Proving the ground-state spin of a star with 5 arms as a hopping varies

The six sites have one orbital each, and the five bonds are 1–2, 1–3, 1–4, 1–5 and 1–6. The Hamiltonian is H = −t Σ hᵢⱼ + U Σ nᵢ↑nᵢ↓ + V Σ (nᵢ − 1)(nⱼ − 1), where hᵢⱼ = Σσ (c†ᵢσ cⱼσ + h.c.) hops along a bond. Here t = 1, U = 12 and V = 2 on the bonds, so energies are in units of t.

Let H(λ) be this Hamiltonian with the hopping on 1–2 multiplied by λ. E(S) is the finite model's lowest energy with five electrons and total spin S. Which spin is lowest at each point of 1.2 ≤ λ ≤ 2.4?

Lower bounds are rounded down, intervals where the spin is proved are rounded inwards, and those that contain a crossing outwards. Percentages come from the printed intervals.

Values on a grid prove nothing in between, but each E is a minimum of functions linear in λ, and so is concave. It therefore lies above the chord through any two lower bounds, between their points, and below the straight line ⟨H(λ)⟩ of any one trial state, whose slope is that state's hopping energy on the scaled bonds per unit λ. The lower bounds below come from verified Cholesky factorizations (the numbers of multiplets are 210 for S = 1/2 and 84 for S = 3/2; 0.2 s in all), and the lines from the lowest state at each point, rounded upwards.

λ | E(1/2) ≥ | line above E(1/2) | E(3/2) ≥ | line above E(3/2) | other spins ≥
1.2 | −2.8569 | −1.924 − 0.7773λ | −2.7638 | −1.6133 − 0.9586λ | −2.3324
1.8 | −3.3834 | −1.6493 − 0.9633λ | −3.3763 | −1.4424 − 1.0743λ | −2.6908
1.87 | −3.4515 | −1.6183 − 0.9802λ | −3.4519 | −1.4224 − 1.0852λ | −2.7381
2 | −3.5809 | −1.5608 − 1.0099λ | −3.5942 | −1.3847 − 1.1047λ | −2.8285
2.4 | −4.0015 | −1.3825 − 1.0912λ | −4.0475 | −1.2612 − 1.1609λ | −3.1241

The lines above E(1/2) from λ = 1.2 and 1.8 meet at λ ≈ 1.4769, at a height of −3.0720. The nearest rival chord, under E(3/2), is at −3.0465 there and clears both ends too, so S = 1/2 on that whole interval. Between λ = 1.8 and 1.87, the chord under E(3/2) minus the line −1.6493 − 0.9633λ above E(1/2) goes from 0.00694 to −0.001229, which gives S = 1/2 from 1.8 up to 1.859. Between λ = 2 and 1.87, the chord under E(1/2) minus the line −1.3847 − 1.1047λ above E(3/2) goes from 0.0132 to −0.001011, which gives S = 3/2 from 2 down to 1.880. The points were chosen one at a time, each near the middle of a long stretch that was still open. Using every interval's chords and the lines from its two ends, they decide this much:

point added | proved | share of the range left open
1.2 and 2.4 | S = 1/2 on (1.2, 1.51); S = 3/2 on (2.18, 2.4) | 56%
2 | S = 1/2 on (1.2, 1.55); S = 3/2 on (1.94, 2.4) | 33%
1.8 | S = 1/2 on (1.2, 1.854); S = 3/2 on (1.884, 2.4) | 2.5%
1.87 | S = 1/2 on (1.2, 1.8637); S = 3/2 on (1.8681, 2.4) | 0.37%

The doublet and the quartet cross somewhere in 1.8637 ≤ λ ≤ 1.8681. At λ = 1.87 their lines' slopes are −0.9802 and −1.0852, so raising λ favours the quartet.